Casimir bounds for Mn₁₂ as a polyhedron of 16 triangles and 1 hexagon

All 12 sites are Mn³⁺ (s = 2). H = Σ J Sᵢ·Sⱼ over 27 bonds (model values, cm⁻¹):
J = 6 on the path 1–2–…–12, 1–3, 1–4, 2–4, 2–6, 3–8, 4–6, 4–8, 5–7, 5–8, 6–9, 6–10, 7–9, 8–12, 9–11, 9–12, 10–12
Bound E₀, the lowest of its 2.4×10⁸ energies, by splitting H into solvable pieces.

Bounds, including those in the coupled state's steps, are rounded outwards (lower ones down, upper ones up). Gaps, the slack and its shares come from the printed numbers.

If H is a sum of pieces, E₀ is at least the sum of their lowest eigenvalues. S(A) sums the spins on the sites A, so S(A)² = Σ s(s+1) + 2Σ Sᵢ·Sⱼ. Two such spins of sizes a and b, coupled to c (written a ⊗ b → c), have S(A)·S(B) = [c(c+1) − a(a+1) − b(b+1)]/2. Images are under the 4 symmetries generated by (2 3)(6 8)(10 12) and (1 11)(2 10)(3 12)(4 9)(5 7).

Minimizing each bond, E₀ ≥ −27×6×2×(2 + 1) = −972. That would need S₄·S(1,2,3,5,6,8) = −6×6 = −36, below its minimum −26.

A star is a site with some of its neighbours. A linear program shares the couplings among stars:
  3 S₄·S(1,2,3,5,6,8) ≥ −3×2×(12 + 1) = −78; likewise S₉·S(6,7,8,10,11,12)
  3 S₆·S(2,4,5,7,9,10) ≥ −3×2×(12 + 1) = −78; likewise S₈·S(3,4,5,7,9,12)
  3 S₂·S(1,3,4,6) ≥ −3×2×(8 + 1) = −54; likewise S₃·S(1,2,4,8), S₁₀·S(6,9,11,12) and S₁₂·S(8,9,10,11)
  3 S₅·S(4,6,7,8) ≥ −3×2×(8 + 1) = −54; likewise S₇·S(5,6,8,9)
  3 S₁·S(2,3,4) ≥ −3×2×(6 + 1) = −42; likewise S₁₁·S(9,10,12)
Pairs in several pieces get their full J: 2×3 = 6 on 1–2, 1–4, 2–3, 2–4, 2–6, 4–5, 4–6, 5–6, 5–7 (and pairs equivalent by symmetry). So E₀ ≥ −2×78 − 2×78 − 4×54 − 2×54 − 2×42 = −720. No weights do better: ⟨Sᵢ·Sⱼ⟩ = −4 on 1–2, 2–4, 2–6, 4–5, 4–6, 5–7; −6 on 1–4, 2–3; −5 on 5–6 (and images) obeys all such inequalities at this energy. But it makes S(1,2,3,4)² = 24 + 2×(−4×4 − 2×6) = −32, below its minimum 0.

Adding triangles and tetrahedra:
  3 S(1,2,3,4)² ≥ 0; likewise S(9,10,11,12)²
  3 S₆·S(2,4,10) ≥ −3×2×(6 + 1) = −42; likewise S₆·S(2,9,10), S₈·S(3,4,12) and S₈·S(3,9,12)
  1.5 S(4,5,6)² ≥ 0; likewise S(4,5,8)², S(6,7,9)² and S(7,8,9)²
  1.5 S(5,6,7)² ≥ 0; likewise S(5,7,8)²
Pairs in several pieces get their full J: 2×3 = 6 on 2–6, 4–5, 4–6, 5–6, 5–7 (and pairs equivalent by symmetry). Subtract the squares' s(s+1) terms, 51×6 = 306. So E₀ ≥ −4×42 − 306 = −474. Bicliques such as S(6,8)·S(4,5,7,9) gain nothing.

Any state's mean energy bounds E₀ from above. A collinear state with 2, 4, 7, 8, 10, 11 down frustrates 1–3, 2–4, 4–8, 5–6, 6–9, 7–8, 9–12, 10–11 and gives −19×24 + 8×24 = −264. In a coupled state Sᵢ acts as gᵢS(A) (projection theorem), with g = 1 at first. Joining A to B adds the energy K times the product S(A)·S(B), where K = Σ J gᵢgⱼ over the bonds between them:
  Align S(1,2,8) to 6: g = 1/3, inner bonds 6×4 = 24.
  Align S(6,11,12) to 6: g = 1/3, inner bonds 6×4 = 24.
  S(6,11,12) with S₁₀, 6 ⊗ 2 → 4: product (20 − 42 − 6)/2 = −14, K = 3×6×(1/3) = 6, energy −84; g scales by (42 − 14)/20 = 7/5 and −2/5.
  S(6,10,11,12) with S₇, 4 ⊗ 2 → 6: product (42 − 20 − 6)/2 = 8, K = 6×(7/15) = 2.8, energy 22.4; g scales by (20 + 8)/42 = 2/3 and 1/3.
  S(6,7,10,11,12) with S₉, 6 ⊗ 2 → 4: product (20 − 42 − 6)/2 = −14, K = 3×6×(14/45) + 6×(1/3) + 6×(−4/15) = 6, energy −84; g scales by (42 − 14)/20 = 7/5 and −2/5.
  S₄ with S(6,7,9,10,11,12), 2 ⊗ 4 → 6: product (42 − 6 − 20)/2 = 8, K = 6×(98/225) = 196/75, energy 1568/75; g scales by (6 + 8)/42 = 1/3 and 2/3.
  S(4,6,7,9,10,11,12) with S₅, 6 ⊗ 2 → 4: product (20 − 42 − 6)/2 = −14, K = 6×(1/3) + 6×(196/675) + 6×(14/45) = 1262/225, energy < −78.524; g scales by (42 − 14)/20 = 7/5 and −2/5.
  S₃ with S(4,5,6,7,9,10,11,12), 2 ⊗ 4 → 6: product (42 − 6 − 20)/2 = 8, K = 6×(7/15) = 2.8, energy 22.4; g scales by (6 + 8)/42 = 1/3 and 2/3.
  S(1,2,8) with S(3…7,9,10,11,12), 6 ⊗ 6 → 0: product (0 − 42 − 42)/2 = −42, K = 3×6×(1/3)×(1/3) + 3×6×(14/45)×(1/3) + 2×6×(2744/10125)×(1/3) + 6×(−4/15)×(1/3) + 6×(196/675)×(1/3) + 6×(−56/225)×(1/3) > 4.50034, energy < −189.014.
So E₀ ≤ 2×24 − 2×84 + 2×22.4 + 1568/75 − 78.524 − 189.014 < −321.83, with S = 0.

method | certified E₀ | relative gap to −351.80
27 bonds | ≥ −972.00 | 176%
+ 302 stars | ≥ −720.00 | 105%
+ 20 triangles and tetrahedra | ≥ −474.00 | 35%
+ 39 bicliques | ≥ −474.00 | 35%
+ mixtures of S(A)², S(B)², S(A)·S(B) on pairs, ≤ 6 connected sites, stars or bicliques (0.4 s) | ≥ −388.24 | 10%
SDP, ⟨O†O⟩ ≥ 0 for O linear in the spins (24 moments, <0.1 s) | ≥ −437.21 | 24%
SDP, O quadratic (651 moments, 0.6 s) | ≥ −359.52 | 2.2%
collinear | ≤ −264.00 | 25%
coupled | ≤ −321.83 | 8.5%
matrix-product state (80 multiplets kept, S = 0, 2 s) | ≤ −351.80 | 0

Uncertified ⟨Sᵢ·Sⱼ⟩, averaged over images, in the matrix-product state (coupled state in brackets): −1.84 (−0.33) on 1–2, −4.29 (−4.36) on 1–4, −3.39 (−4.67) on 2–3, 0.73 (−0.31) on 2–4, −3.74 (−4.23) on 2–6, −2.44 (−4.67) on 4–5, −2.54 (−0.44) on 4–6, −1.15 (−0.17) on 5–6, −4.22 (−4.36) on 5–7. The last split's slack, −351.8 + 474 = 122.2, divides among its pieces by how far their means in that state (from unrounded correlations) exceed their minima:
piece | mean | minimum | share with images
3 S₆·S(2,4,10) | −30 | −42 | 39%
1.5 S(4,5,6)² | 8.6 | 0 | 28%
3 S(1,2,3,4)² | 12.6 | 0 | 21%
1.5 S(5,6,7)² | 7.4 | 0 | 12%